Certifying the spin gap of a C₁₁H₁₁ cation with one heptagon in the Hubbard model

The neutral parent is C₁₁H₁₁, with the SMILES [CH2]C1=CC(=C)C(=C)C=CC1=C. Its 11 carbons, numbered in that order, have one π orbital each, and the 11 bonds are 1–2–3–4–5, 6–7, 8–9–10–11, 2–10, 4–6 and 6–8. The Hamiltonian is H = −t Σ hᵢⱼ + U Σ nᵢ↑nᵢ↓, where hᵢⱼ = Σσ (c†ᵢσ cⱼσ + h.c.) hops along a bond. Here t = 1 and U = 4, so energies are in units of t.

For 10 π electrons in this finite lattice model, E(S) is the lowest energy with total spin S. Which spin lies lowest, and by how much?

Bounds are rounded outwards (lower ones down, upper ones up). Gaps and ratios come from the rounded numbers.

The Hückel levels are −2.273, −1.764, −1.438, −0.694, −0.429, 0, 0.396, 1 (twice), 2.061 and 2.140, so 10 free electrons close a shell below a gap of 0.429. Atom by atom, the frontier orbitals are (0.08, 0.03, 0.16, 0.03, 0.08, −0.22, −0.52, 0.39, 0.39, −0.22, −0.52) at −0.429 and (0.58, 0, −0.58, 0, 0.58, 0, 0, 0, 0, 0, 0) at 0. The table has the first four of the six possible spins.

S | multiplets | free electrons | E(S) ≤ (Lanczos vector)
0 | 60,984 | −13.20 | −7.204
1 | 98,010 | −12.77 | −7.103
2 | 45,375 | −11.68 | −6.797
3 | 8,470 | −9.24 | −5.556

The trial states suggest Δ = E(1) − E(0) ≈ 0.101, but a positive lower bound on Δ needs a lower bound on E(1) above −7.204. We minimize ⟨H⟩ over moments for which ⟨A†B⟩ is a positive semidefinite matrix, and verify the dual solution in interval arithmetic. The sector enters as ⟨A†Z⟩ = 0 for Z = Σnᵢ − 10 and the total Sᶻ − S and S⁺, which annihilate a multiplet's top state. Moments are averaged over the symmetry (1↔5, 2↔4, 6↔10, 7↔11, 8↔9). Rung 0 draws A and B from 1, cᵢσ, nᵢ, nᵢ↑nᵢ↓, cᵢ↑cᵢ↓ and the spins Sᵢ, and each later rung adds a family, all together with adjoints, spin-rotated images and i ↔ j.

rung | added | moments | seconds | E(0) ≥ | E(1) ≥ | Δ ≥ | Δ ≤
0 | – | 217 and 393 | 0.5 | −13.196 | −12.768 | −5.564 | 6.093
1 | nᵢ↓cᵢ↑ on the 11 atoms | 302 and 563 | 0.6 | −8.509 | −8.329 | −1.125 | 1.406
2 | Sᶻᵢcⱼ↑ + S⁻ᵢcⱼ↓ on the 11 bonds | 608 and 1197 | 2.5 | −7.891 | −7.747 | −0.543 | 0.788
3 | Sᶻᵢcₖ↑ + S⁻ᵢcₖ↓ on the 15 pairs i, k two bonds apart | 1323 and 2764 | 17 | −7.688 | −7.595 | −0.391 | 0.585
4 | c†ⱼ↓cᵢ↑cᵢ↓ on the 11 bonds | 2002 and 4176 | 41 | −7.655 | −7.556 | −0.352 | 0.552

No rung proves Δ > 0: the last leaves 0.453 between the bounds on E(1), which is 4.5 times the expected gap. The differences of each rung's two lower bounds, 0.180, 0.144, 0.093 and 0.099 from rung 1 on, are only estimates. At rung 2, a rotation-invariant mixture with only ⟨S²⟩ ≥ 2 has 608 moments and gives E(1) ≥ −7.893, a loss of 0.146. Keeping Sᶻ = 1 but dropping the condition on S⁺ gives −7.748, a loss of 0.001.

Some uncertified moments at rung 4, beside the symmetry-averaged trial states', are:

moment | S = 0, optimum | S = 0, trial | S = 1, optimum | S = 1, trial
⟨Sᶻ₁⟩ | 0.000 | 0.000 | 0.226 | 0.214
⟨Sᶻ₂⟩ | 0.000 | 0.000 | −0.019 | −0.056
⟨Sᶻ₃⟩ | 0.000 | 0.000 | 0.138 | 0.209
⟨Sᶻ₆⟩ | 0.000 | 0.000 | −0.003 | −0.011
⟨Sᶻ₇⟩ | 0.000 | 0.000 | 0.181 | 0.198
⟨Sᶻ₈⟩ | 0.000 | 0.000 | 0.047 | 0.051
⟨h₁₂⟩ | 1.036 | 1.049 | 0.983 | 1.033
⟨h₂₃⟩ | 0.963 | 0.999 | 0.951 | 0.884
⟨h₂,₁₀⟩ | 0.748 | 0.707 | 0.785 | 0.739
⟨h₆₇⟩ | 1.085 | 1.174 | 1.014 | 1.002
⟨h₆₈⟩ | 0.896 | 0.739 | 0.922 | 0.946
⟨h₈₉⟩ | 1.151 | 1.221 | 1.116 | 1.143
electrons per orbital at −0.694 | 1.529 | 1.532 | 1.428 | 1.530
electrons per orbital at −0.429 | 1.313 | 1.514 | 1.209 | 0.955
electrons per orbital at 0.000 | 0.769 | 0.367 | 0.873 | 0.994
electrons per orbital at 0.396 | 0.362 | 0.452 | 0.463 | 0.384

For other values of U the first rungs give these lower bounds on Δ.

U | E(0) ≤ | E(1) ≤ | difference | rung 1 | rung 2
1 | −11.096 | −10.809 | 0.287 | 0.041 | 0.169
2 | −9.440 | −9.245 | 0.195 | −0.436 | −0.125
8 | −5.100 | −5.046 | 0.054 | −1.690 | −0.841
16 | −3.725 | −3.697 | 0.028 | −1.929 | −0.919